Temple and Schur bounds for Cu₄ as a square

All 4 sites are Cu²⁺ (s = 1/2). H = Σ J Sᵢ·Sⱼ over 4 bonds (model values, cm⁻¹):
J = 20 on 1–2, 1–4, 2–3
J = 18 on 3–4
Bound E(S), the lowest energy of total spin S, and find the ground state's spin.

Bounds are rounded outwards (lower ones down, upper ones up), and the terms of Schur's sum are rounded up. Errors and differences come from the printed numbers.

With S(…) summing spins, H is H₀ = 20 S(1,3)·S(2,4) plus V = −2 S₃·S₄. If S(1,3) and S(2,4) have spins a and b, H₀ has Kambe's levels ε = −10 a(a+1) − 10 b(b+1) + 10 S(S+1). Also −2 S₃·S₄ ≥ −2×(1/2)×(1/2) = −0.5.

By Weyl, a sector's nth level is at least its nth ε − 0.5; ρ is this bound for n = 2. Its first Kambe state has ⟨H⟩ = η ≥ E, where each bond of V adds J × projection factors × the dot product of the groups it joins. V's squared elements w to other states follow from 6j symbols, and only nonzero ones are listed. Temple gives E ≥ η − Σw/(ρ − η) if η < ρ. The Schur complement gives E ≥ L if L < ρ and Σ w/(ε − 0.5 − L) ≤ η − L.

S = 1, 3 multiplets: (a, b) = (1, 1) at ε = −20, (0, 1) at 0, (1, 0) at 0.
  η = −20 − 2×(1/2)×(1/2)×(−1) = −19.5, and ρ = −0.5.
  To (0, 1) at 0: w = 2²×1/8 = 0.5
  To (1, 0) at 0: w = 2²×1/8 = 0.5
  Temple: E ≥ −19.5 − 1/19 ≥ −19.5527.
  Schur: L = −19.5525 works, as 0.5/19.0525 + 0.5/19.0525 ≤ 0.026244 + 0.026244 = 0.052488 ≤ 0.0525.

S = 0, 2 multiplets: (a, b) = (1, 1) at ε = −40, (0, 0) at 0.
  η = −40 − 2×(1/2)×(1/2)×(−2) = −39, and ρ = −0.5.
  To (0, 0) at 0: w = 2²×3/16 = 0.75
  Temple: E ≥ −39 − 0.75/38.5 ≥ −39.0195.
  Schur: L = −39.0195 works, as 0.75/38.5195 ≤ 0.01948 ≤ 0.0195.

Diagonalization certifies −19.54988 ≤ E(1) ≤ −19.54987. Errors from that upper end, relative to η − E ≈ −19.5 + 19.54987 = 0.04987, with Schur and Ritz keeping the lowest Kambe states exactly:
  Weyl: ≥ −20.5 (1905%)
  Temple: ≥ −19.5527 (5.7%)
  1 state: ≥ −19.5525 (5.3%), ≤ −19.5 (100%)
Second-order perturbation theory, −19.5 − 0.5/20 − 0.5/20 ≈ −19.55000, is too low by 0.26% of η − E.

For other spins Weyl gives E(2) ≥ 19.5 from (1, 1). So S = 0 is lowest, by between −19.54988 + 39 = 19.45012 and −19.54987 + 39.0195 = 19.46963 cm⁻¹.